A two-electron CdTe quantum dot in a magnetic field

Two electrons move in a continuous plane with ħω₀ = 2 meV of parabolic confinement and a perpendicular field of 2 T. CdTe is modelled by one band with m* = 0.096, dielectric constant 10.2 and |g*| = 1.6, taking 1 hartree = 27211.4 meV and μ_B = 0.057884 meV/T as exact. Is the ground state a singlet or a triplet?

Bounds on ε, on energies and on the fields at which levels change order are rounded outwards (lower ones down, upper ones up). Percentages come from the printed bounds.

In meV, ½ħω_c = 0.057884 × 2/0.096 = 1.20592, ħω = √(2² + 1.20592²) = 2.33543, and the effective hartree is 27211.4 × 0.096/10.2² = 25.1086. So the relative motion is p² + r²/4 + λ/r with λ = √(25.1086/2.33543) = 3.27890. If λ/r raises its lowest level of angular momentum m by ε, the energy is 2.33543(2 + m + ε) − 1.20592m, less 1.6 × 0.057884 × 2 = 0.18523 for the triplets of odd m. Only m ≥ 0 can win.

In the free state, Bazley gives ε ≥ min(λ/⟨r⟩, 2), and first order ε ≤ λ⟨r⟩/(2m + 1). The tangent 1/r ≥ 3/2a − r²/2a³ leaves an oscillator.
m | ⟨r⟩ | Bazley | a | tangent | first order
0 | √(π/2) | 2.000 | 2 | 2.4592 + 1(√0.1803 − 1), so 1.883 | 4.110
1 | (3/2)√(π/2) | 1.744 | 2.4 | 2.0493 + 2(√0.5256 − 1), so 1.499 | 2.055
2 | (15/8)√(π/2) | 1.395 | 2.7 | 1.8216 + 3(√0.6668 − 1), so 1.271 | 1.542

Now let f be that state times n powers of r. Rayleigh–Ritz gives upper bounds, and the inner projection λ/r ≥ λ|g⟩⟨g|r|g⟩⁻¹⟨g|, on the functions g = (free Hamiltonian − energy)f, gives lower ones.
m | at λ = 0 | simple bounds | n = 8
0 | 4.671 | [9.341, 14.270] | [10.44259, 10.44260]
1 | 5.615 | [9.688, 10.415] | [9.77567, 9.77568]
2 | 6.930 | [10.187, 10.532] | [10.28315, 10.28316]
The tangent at a = 3 puts m = 3 above 10.489 even with the Zeeman term, and rises by about 0.83 for each further m. So the ground state is the m = 1 triplet, with the m = 2 singlet 0.50747 to 0.50749 meV higher. Of the listed m, the simple bounds would leave m = 0, 1 and 2 open.

The first five m have these energies at other fields, where a higher m may lie lower.
B (T) | ħω | λ | m = 0 | m = 1 | m = 2 | m = 3 | m = 4
0 | √(4 + 0²) = 2.000 | 3.543 | [9.224, 9.225] | [9.814, 9.815] | [11.087, 11.088] | [12.648, 12.649] | [14.350, 14.351]
0.5 | √(4 + 0.3015²) = 2.023 | 3.523 | [9.307, 9.308] | [9.558, 9.559] | [10.593, 10.594] | [11.826, 11.827] | [13.294, 13.295]
1 | √(4 + 0.6030²) = 2.089 | 3.467 | [9.550, 9.551] | [9.479, 9.480] | [10.309, 10.310] | [11.252, 11.253] | [12.525, 12.526]
3 | √(4 + 1.809²) = 2.697 | 3.051 | [11.721, 11.722] | [10.511, 10.512] | [10.788, 10.789] | [10.872, 10.873] | [11.686, 11.687]
4 | √(4 + 2.412²) = 3.133 | 2.831 | [13.231, 13.232] | [11.516, 11.517] | [11.627, 11.628] | [11.404, 11.405] | [12.112, 12.113]
6 | √(4 + 3.6178²) = 4.1338 | 2.465 | [16.572, 16.573] | [13.935, 13.936] | [13.834, 13.835] | [13.119, 13.120] | [13.743, 13.744]

These selected pairs of levels provably change order:
m | n | between (T) | width/upper end | time
0 and 1 | 2 | 0.56 and 2.63 | 79% | 0.28 s
0 and 1 | 3 | 0.8847 and 0.8908 | 0.68% | 0.27 s
0 and 1 | 4 | 0.88722 and 0.88725 | 0.0034% | 0.22 s
0 and 1 | 6 | 0.88722 and 0.88723 | 0.0011% | 0.23 s
1 and 3 | 8 | 3.74170 and 3.74171 | 0.00027% | 0.26 s
1 and 2 | 8 | 4.89835 and 4.89836 | 0.00020% | 0.29 s